Casimir bounds for Fe₇Mo as a sulfide-bridged trigonal prism with both ends capped

Sites 1, 5, 6, 7 are Fe³⁺ (s = 5/2); sites 2, 3, 4 are Fe²⁺ (s = 2); site 8 is Mo³⁺ (s = 3/2). H = Σ J Sᵢ·Sⱼ over 15 bonds (model values, cm⁻¹):
J = 300 on 5–6, 5–7, 5–8, 6–7, 6–8, 7–8
J = 200 on 1–2, 1–3, 1–4
J = 100 on 2–3, 2–4, 2–5, 3–4, 3–6, 4–7
Bound E₀, the lowest of its 648,000 energies, by splitting H into solvable pieces.

Bounds are rounded outwards (lower ones down, upper ones up). Gaps, the slack and its shares come from the printed numbers.

If H is a sum of pieces, E₀ is at least the sum of their lowest eigenvalues. S(A) sums the spins on the sites A, so S(A)² = Σ s(s+1) + 2Σ Sᵢ·Sⱼ. Two such spins of sizes a and b, coupled to c (written a ⊗ b → c), have S(A)·S(B) = [c(c+1) − a(a+1) − b(b+1)]/2. Images are under the 6 symmetries generated by (3 4)(6 7) and (2 3)(5 6).

Minimizing each bond, E₀ ≥ −3×200×2×(5/2 + 1) − 3×100×2×(2 + 1) − 3×100×2×(5/2 + 1) − 3×300×(5/2)×(5/2 + 1) − 3×300×(3/2)×(5/2 + 1) = −20700. That would need S₂·S(1,3,4,5) = −2×7 − 2×6 = −26, below its minimum −20.

A star is a site with some of its neighbours. A linear program shares the couplings among stars:
  50 S₂·S(1,3,4,5) ≥ −50×2×(9 + 1) = −1000; likewise S₃·S(1,2,4,6) and S₄·S(1,2,3,7)
  50 S₅·S(2,6,7,8) ≥ −50×(5/2)×(17/2 + 1) = −1187.5; likewise S₆·S(3,5,7,8) and S₇·S(4,5,6,8)
  150 S₁·S(2,3,4) ≥ −150×(5/2)×(6 + 1) = −2625
  100 S₅·S(6,7,8) ≥ −100×(5/2)×(13/2 + 1) = −1875; likewise S₆·S(5,7,8) and S₇·S(5,6,8)
  150 S₈·S(5,6,7) ≥ −150×(3/2)×(15/2 + 1) = −1912.5
Pairs in several pieces get their full J: 150 + 50 = 200 on 1–2; 2×50 = 100 on 2–3, 2–5; 2×100 + 2×50 = 300 on 5–6; 150 + 100 + 50 = 300 on 5–8 (and pairs equivalent by symmetry). So E₀ ≥ −3×1000 − 3×1187.5 − 2625 − 3×1875 − 1912.5 = −16725. No weights do better: ⟨Sᵢ·Sⱼ⟩ = −35/6 on 1–2, 1–3, 1–4; −55/12 on 2–3, 2–4, 3–4; −5 on 2–5, 3–6, 4–7; −7.25 on 5–6, 5–7, 6–7; −4.25 on 5–8, 6–8, 7–8 obeys all such inequalities at this energy. But it makes S(5,6,7,8)² = 30 + 2×(−3×7.25 − 3×4.25) = −39, below its minimum 0.

Adding triangles and tetrahedra:
  50 S(1,2,3,4)² ≥ 50×(1/2)×(3/2) = 37.5
  150 S(5,6,7,8)² ≥ 0
  100 S₂·S(1,5) ≥ −100×2×(5 + 1) = −1200; likewise S₃·S(1,6) and S₄·S(1,7)
Pairs in several pieces get their full J: 2×100 = 200 on 1–2 (and pairs equivalent by symmetry). Subtract the squares' s(s+1) terms, 500×8.75 + 150×6 + 150×3.75 = 5837.5. So E₀ ≥ 37.5 − 3×1200 − 5837.5 = −9400. Bicliques such as S(1,2)·S(3,4) gain nothing.

S(A)², S(B)² and S(A)·S(B) commute, so mixed pieces are solvable too, bonded or not:
  100 S₅·S(2,6,7,8) + 28 S(2,6,7,8)² is least at 5/2 ⊗ 7/2 → 1: 100×(−11.25) + 28×15.75 = −684 [3 images]
  200 S₁·S(2,3,4) + 50 S(2,3,4)² is least at 5/2 ⊗ 5 → 5/2: 200×(−15) + 50×30 = −1500
  −56 S₂·S(6,7,8) + 22 S(6,7,8)² is least at 2 ⊗ 5/2 → 9/2: −56×5 + 22×8.75 = −87.5 [3 images]
Pairs in several pieces get their full J: 56 − 56 = 0 on 2–6, 2–8; 2×100 + 56 + 44 = 300 on 5–6; 100 + 2×56 + 2×44 = 300 on 5–8 (and pairs equivalent by symmetry). Subtract the squares' s(s+1) terms, 300×8.75 + 234×6 + 150×3.75 = 4591.5. So E₀ ≥ −3×684 − 1500 − 3×87.5 − 4591.5 = −8406.

Any state's mean energy bounds E₀ from above. A collinear state with 3, 4, 5, 8 down frustrates 1–2, 3–4, 5–8, 6–7 and gives −2×1875 − 2×1125 − 2×1000 − 3×500 − 2×400 + 400 + 1000 + 1125 + 1875 = −5900. In a coupled state Sᵢ acts as gᵢS(A) (projection theorem), with g = 1 at first. Joining A to B adds the energy K times the product S(A)·S(B), where K = Σ J gᵢgⱼ over the bonds between them:
  Align S(2,7) to 9/2: g = 4/9 for s = 2 and 5/9 for s = 5/2.
  Align S(4,5) to 9/2: g = 4/9 for s = 2 and 5/9 for s = 5/2.
  S₆ with S₈, 5/2 ⊗ 3/2 → 1: product (2 − 8.75 − 3.75)/2 = −5.25, K = 300, energy −1575; g scales by (8.75 − 5.25)/2 = 7/4 and −3/4.
  S(2,7) with S(4,5), 9/2 ⊗ 9/2 → 2: product (6 − 24.75 − 24.75)/2 = −21.75, K = 100×(4/9)×(4/9) + 2×100×(4/9)×(5/9) + 300×(5/9)×(5/9) = 13100/81, energy −94975/27; g scales by 1/2 and 1/2.
  S₁ with S(6,8), 5/2 ⊗ 1 → 7/2: product (15.75 − 8.75 − 2)/2 = 2.5, K = 0, energy 0; g scales by (8.75 + 2.5)/15.75 = 5/7 and 2/7.
  S(2,4,5,7) with S₃, 2 ⊗ 2 → 4: product (20 − 6 − 6)/2 = 4, K = 2×100×(2/9) = 400/9, energy 1600/9; g scales by 1/2 and 1/2.
  S(1,6,8) with S(2,3,4,5,7), 7/2 ⊗ 4 → 1/2: product (0.75 − 15.75 − 20)/2 = −17.5, K = 2×200×(1/9)×(5/7) + 200×(1/2)×(5/7) + 100×(1/2)×(1/2) + 2×300×(5/36)×(1/2) + 2×300×(−3/14)×(5/36) = 9575/63, energy −47875/18.
So E₀ ≤ −1575 − 94975/27 + 1600/9 − 47875/18 < −7574.5, with S = 1/2.

method | certified E₀ | relative gap to −7977.7
15 bonds | ≥ −20700.0 | 159%
+ 74 stars | ≥ −16725.0 | 110%
+ 10 triangles and tetrahedra | ≥ −9400.0 | 18%
+ 9 bicliques | ≥ −9400.0 | 18%
7 pieces as above | ≥ −8406.0 | 5.4%
best mixed pieces found (0.6 s) | ≥ −8400.1 | 5.3%
SDP, ⟨O†O⟩ ≥ 0 for O linear in the spins (9 moments, <0.1 s) | ≥ −9035.0 | 13%
SDP, O quadratic (100 moments, 0.2 s) | ≥ −8138.8 | 2.0%
collinear | ≤ −5900.0 | 26%
coupled | ≤ −7574.5 | 5.1%
matrix-product state (80 multiplets kept, S = 1/2, 2 s) | ≤ −7977.7 | 0

Uncertified ⟨Sᵢ·Sⱼ⟩, averaged over images, in the matrix-product state (coupled state in brackets): −3.69 (−3.01) on 1–2, −0.24 (−0.84) on 2–3, −5.13 (−5.04) on 2–5, −3.22 (−3.05) on 5–6, −1.40 (−1.40) on 5–8. The last split's slack, −7977.7 + 8406 = 428.3, divides among its pieces by how far their means in that state (from unrounded correlations) exceed their minima:
piece | mean | minimum | share with images
−56 S₂·S(6,7,8) + 22 S(6,7,8)² | −19.3 | −87.5 | 48%
200 S₁·S(2,3,4) + 50 S(2,3,4)² | −1384 | −1500 | 27%
100 S₅·S(2,6,7,8) + 28 S(2,6,7,8)² | −648 | −684 | 25%